A strict-correlation bound on the ground state of four electrons hopping on 7 sites of a triangular lattice

A finite lattice model has four spin-polarized electrons, at most one per site. Along two unit vectors at 60°, the sites are A (2,0), B (2,1), C (3,1), D (4,1), E (1,2), F (0,3), G (1,3):

   A
    B C D
   E
  F G

The gate-screened pair energy 100(1/r − 1/√(r² + 16)) is rounded to w = 76, 35, 28, 17, 10 at squared distances r² = 1, 3, 4, 7, 12. A uniform field, adding 8 per unit of the first coordinate, gives the rounded site energies v = A 16, B 16, C 24, D 32, E 8, F 0, G 8. With n_i counting the particles on site i, the Hamiltonian is Ĥ = T + Σ v_i n_i + W, where W is the total repulsion and T hops with amplitude −t = −10 along the bonds AB, BC, BE, CD, EF, EG, FG. E₀ is its lowest eigenvalue.

Bounds are rounded outwards (lower ones down, upper ones up). Gaps come from the printed numbers.

The pair energies are
   B  C  D  E  F  G
A 76 35 17 35 17 17
B    76 28 76 28 35
C       76 35 17 28
D          17 10 17
E             76 76
F                76

Upper bounds. Without hopping, the best configuration (list of occupied sites) is ADFG, with repulsion 17 + 17 + 17 + 10 + 17 + 76 = 154 and site energy 56, so E₀ ≤ 210. A trial vector from diagonalizing 35 states gives E₀ ≤ 198.997, with ⟨n⟩ = A 0.95, B 0.06, C 0.09, D 0.91, E 0.14, F 0.98, G 0.87. Gaps are relative to the 11.003 that hopping gains.

Lower bounds. For any potential u, Ĥ = (T + Σ (v_i + u_i) n_i) + (W − Σ u_i n_i). The first part describes free fermions, and is at least the sum of its lowest filled levels, which are rounded down here. The second is classical, and is at least its minimum over the 35 configurations.
1. Take u = 0. The filled levels sum to −16.279 + 1.037 + 13.520 + 16.658 = 14.936. The classical minimum is 154, at ADFG. So E₀ ≥ 168.936 (gap 273%).
2. Take u = −v, which leaves bare hopping. The filled levels sum to −22.971 − 14.934 − 6.400 + 4.631 = −39.674. The classical minimum is 154 + 56 = 210, at ADFG. So E₀ ≥ 170.326 (gap 261%).
3. Take the mean field of the trial occupations, Σ_{j≠i} w_ij ⟨n_j⟩, rounded and shifted: u = (8, 121, 101, 0, 145, 53, 69). The filled levels sum to 23.106 + 30.927 + 47.787 + 80.149 = 181.969. The classical minimum is 308 − 420 = −112, at BCEF. So E₀ ≥ 69.969 (gap 1173%).
4. Maximize over u, which is Kohn–Sham theory with the strictly correlated functional, and round: u = (13, 53, 36, 0, 49, 24, 31). The filled levels sum to 14.460 + 26.148 + 28.813 + 42.903 = 112.324. The classical minimum is 176 − 90 = 86, at ABDF (tied with ACFG, ADEF, ADEG, ADFG and BDFG). So E₀ ≥ 198.324 (gap 6.1%).

Before u is rounded, mixtures of the free ground states and of the classical minima share one density, A 0.93, B 0.08, C 0.11, D 0.89, E 0.16, F 0.98, G 0.85 (uncertified). The determinant of the filled levels is itself a trial state, with energy at most 199.8. The gap of 0.673 has two sources: the trial vector lies 0.301 above step 4's sum of levels and 0.372 above its classical minimum. Eight of the vector's likeliest configurations are
configuration | repulsion W | Σu | W − Σu above its minimum | probability
ADFG | 17 + 17 + 17 + 10 + 17 + 76 = 154 | 68 | 0 | 0.729
ADEF | 17 + 35 + 17 + 17 + 10 + 76 = 172 | 86 | 0 | 0.110
ACFG | 35 + 17 + 17 + 17 + 28 + 76 = 190 | 104 | 0 | 0.075
BDFG | 28 + 28 + 35 + 10 + 17 + 76 = 194 | 108 | 0 | 0.040
ADEG | 17 + 35 + 17 + 17 + 17 + 76 = 179 | 93 | 0 | 0.018
ACEF | 35 + 35 + 17 + 35 + 17 + 76 = 215 | 122 | 7 | 0.0089
ABDF | 76 + 17 + 17 + 28 + 28 + 10 = 176 | 90 | 0 | 0.0083
BDEF | 28 + 76 + 28 + 17 + 10 + 76 = 235 | 126 | 23 | 0.0033

Changing the hopping, with u optimized anew and each gap relative to that hopping's gain:
t | E₀ ≥, with u = 0 | E₀ ≥, best u | E₀ ≤ | gap
2 | 183.5 | 209.44100 | 209.44309 | 0.38%
5 | 178.9 | 206.747 | 206.813 | 2.1%
10 | 168.9 | 198.324 | 198.997 | 6.1%
15 | 152.1 | 186.25 | 188.34 | 9.6%
50 | 18.7 | 66.47 | 74.81 | 6.2%
200 | −574.7 | −520.71 | −510.73 | 1.4%